Weighted clusters for the spin-1/2 Heisenberg model on a modulated honeycomb lattice, J = (1, −1, 1, 0.6)

Spins 1/2 sit on an infinite honeycomb lattice with a periodic pattern of couplings. Its 2D cell has four sites (A, B, C, D), and B(1,0) is B shifted by (1,0) cells. Each cell's six bonds form four classes of equivalent bonds:
class 1, J₁ = 1: A–B, A–B(1,0) (making chains)
class 2, J₂ = −1: A–C (making dimers)
class 3, J₃ = 1: C–D, C–D(1,0) (making chains)
class 4, J₄ = 0.6: B–D(0,1) (making dimers)
At these couplings classes 1 and 3 are also equivalent to each other, but only symmetries that keep each class are used.
H = Σ J Sᵢ·Sⱼ counts each bond once, with ħ = 1. Bound the ground-state energy per site, e.

Bounds are rounded outwards (lower ones down, upper ones up). Unless stated otherwise, gaps and percentages come from the printed numbers.

Let c₁, c₂, c₃, c₄ be the means of ⟨S·S⟩ over each class. Then e = 0.5 c₁ − 0.25 c₂ + 0.5 c₃ + 0.15 c₄. Adding angular momenta shows −c₂ ≥ −1/4 on a bond, 2c₁ ≥ −1 on a two-arm star (A, B, B(1,0)), 2c₃ ≥ −1 on a two-arm star (C, D, D(1,0)) and 2c₁ + c₄ ≥ −5/4 on a three-arm star (B, A, A(−1,0), D(0,1)). Multiplying by 0.25, 0.1, 0.25 and 0.15 and summing gives e ≥ −0.6000.

Any state bounds e from above. These repeat a unit along the given cell vectors, perhaps with commuting or disjoint gates on top, so that interval arithmetic can evaluate them on the infinite lattice.
optimized unit | repeated by | e ≤
eight unentangled spins | (1,0) (0,2) | −0.35 + 10⁻⁶
eight spins with 12 commuting gates exp(−iθSᶻSᶻ), one a bond, in local axes | (1,0) (0,2) | −0.4705
two 12-site clusters | (3,0) (1,2) | −0.4648
one 16-site cluster joined by four 4-site gates | (2,0) (0,2) | −0.4859

For Anderson's cluster bound, spread one cell's total couplings, 2 for c₁, −1 for c₂, 2 for c₃ and 0.6 for c₄, over the matching terms in a cluster, to make an operator W. Averaged over its symmetry copies, ⟨W⟩ = 4e in the ground state, so e ≥ λ/4 for its lowest eigenvalue λ. The weights can be tuned, and other terms added with weights that cancel over equivalent places, since neither changes that average. These are five of 46 clusters tried with tuned weights, each the best trade-off of bound and simplicity in its size range, except V, picked as a weaker contrast:
I, B with its three neighbours and three further sites: B, D(0,1), A, A(−1,0), C, C(−1,0), D
II, B with two of its three neighbours and six further sites: B, A, A(−1,0), C, C(−1,0), D, B(0,−1), B(1,0), B(−1,0)
III, B with its three neighbours and seven further sites: B, D(0,1), A, A(−1,0), C, C(−1,0), D, B(1,0), B(−1,0), D(1,0), D(−1,0)
IV, D with its three neighbours and nine further sites: D, B(0,−1), C, C(−1,0), A, A(−1,0), B, D(1,0), D(−1,0), A(0,−1), A(−1,−1), B(1,0), B(−1,0)
V, a hexagon with five of its six neighbours and two further sites: A, B, A(−1,0), C(−1,0), D, C, B(0,−1), B(1,0), B(−1,0), D(1,0), D(−1,0), C(1,0), C(−2,0)

The table has certified lower bounds on e, with the number of free weights in brackets. The gap is from a row's best bound to the best trial state's energy, relative to that energy's magnitude, 0.4859.
cluster | sites | bonds by class | equal weights | tuned weights | added pair terms | added four-site terms | gap | seconds
I | 7 | 2+2+2+1 | −0.5655 | none free | none free | none free | 16% | <0.1
II | 9 | 4+2+2+1 | −0.5570 | −0.5493 (1) | −0.5433 (2) | −0.5433 (3) | 12% | 0.2
III | 11 | 4+2+4+1 | −0.5845 | −0.5388 (2) | −0.5336 (6) | −0.5328 (26) | 9.7% | 0.7
IV | 13 | 6+2+4+1 | −0.5454 | −0.5241 (3) | −0.5182 (10) | not run | 6.6% | 1
V | 13 | 4+2+6+1 | −0.5778 | −0.5368 (3) | −0.5256 (12) | not run | 8.2% | 1
On IV, tuned weights close 36% of the gap from −0.5454 and added pair terms 9.9%.

Number the sites of IV from 1 to 13. Each row's terms share its weight evenly.
for | terms | equal weight | mean in a ground state of that W | tuned weight
c₁ | 2–10, 2–11 | 2/3 | −0.382 | 0.6
c₁ | 5–7, 6–7 | 2/3 | −0.380 | 0.9
c₁ | 5–12, 6–13 | 2/3 | −0.546 | 0.5
c₂ | 3–5, 4–6 | −1 | 0.152 | −1
c₃ | 1–3, 1–4 | 1 | −0.291 | 1.5
c₃ | 3–8, 4–9 | 1 | −0.608 | 0.5
c₄ | 1–2 | 0.6 | −0.428 | 0.6
Equal weights let c₃ be −0.608 on 3–8 but −0.291 on the equivalent 1–3. Tuning gives these two terms the weights 0.25 and 0.75, and both means become −0.430 in a mixture of the tuned W's lowest states. For total Sᶻ = 1/2, 3/2, 5/2, 7/2, 9/2, W's lowest levels are −2.0964, −2.0964, −1.8698, −1.5834, −1.2020, and no other sector goes below the least of them. With these rounded weights, interval Cholesky factorization proves W ≥ −2.0964, so e ≥ −0.5241.

That optimum still tells apart operators that the lattice makes equivalent. Added terms equalize the sets (a), (b) and (c) in turn, each the best of up to four tried, using three of the seven further free weights.
set | added terms | mean just before its turn | weight
(a) | S·S on 1–7 | 0.138 | −0.16
(a) | S·S on 8–12, 9–13 | 0.214 | 0.16
(b) | S·S on 5–6 | 0.209 | −0.265
(b) | S·S on 10–11 | 0.250 | 0.265
(c) | S·S on 1–5, 1–6 | −0.162 | 0.092
(c) | S·S on 5–8, 6–9 | −0.192 | −0.092
The seven earlier weights are now 0.751, 0.757, 0.492, −1, 1.46, 0.54, 0.6. With this rounding, W ≥ −2.0751, so e ≥ −0.5188, a gain of 0.0053. With unrounded weights, the three steps bring 55.6%, 37.9% and 6.5% of the gain. The table's −0.5182 comes from a separate certificate, with all ten free weights tuned to seven decimals.

The best lower bound is the table's entry for IV with added pair terms, whose certificate isn't printed. So −0.5182 ≤ e ≤ −0.4859, which is 0.1359 to 0.1682 below the unentangled state's −0.35. Quantum Monte Carlo on 960 sites at temperature 1/40 gives an uncertified −0.4937 ± 0.0001, 76% of the way from the lower bound to the upper.
uncertified mean | optimum of cluster IV | best trial state | difference × coefficient in e
c₁ | −0.4443 | −0.4107 | 0.0168
c₂ | 0.1707 | 0.1536 | 0.0043
c₃ | −0.4244 | −0.4113 | 0.0066
c₄ | −0.2745 | −0.2439 | 0.0046
The last column adds up to 0.0323, which is cluster IV's gap.

Retuning cluster IV, without added terms, at other values of J₄ gives these bounds, beside its uncertified means:
J₄ | e ≥ | c₁ | c₂ | c₃ | c₄
0 | −0.4921 | −0.45 | 0.15 | −0.45 | 0.01
0.2 | −0.4998 | −0.45 | 0.16 | −0.45 | −0.19
0.4 | −0.5108 | −0.45 | 0.17 | −0.44 | −0.25
0.8 | −0.5390 | −0.44 | 0.18 | −0.42 | −0.31
1 | −0.5554 | −0.43 | 0.19 | −0.41 | −0.34
1.4 | −0.5924 | −0.41 | 0.21 | −0.39 | −0.40
Used as a trial state at another J₄, the original ground state has energy e + (0.25 c₄)(J₄ − 0.6), which can't be below that row's bound. Since e ≤ −0.4859, J₄ = 1.4 gives c₄ ≥ (−0.5924 + 0.4859)/0.2 ≥ −0.533 and J₄ = 0 gives c₄ ≤ (−0.4921 + 0.4859)/(−0.15) ≤ 0.042.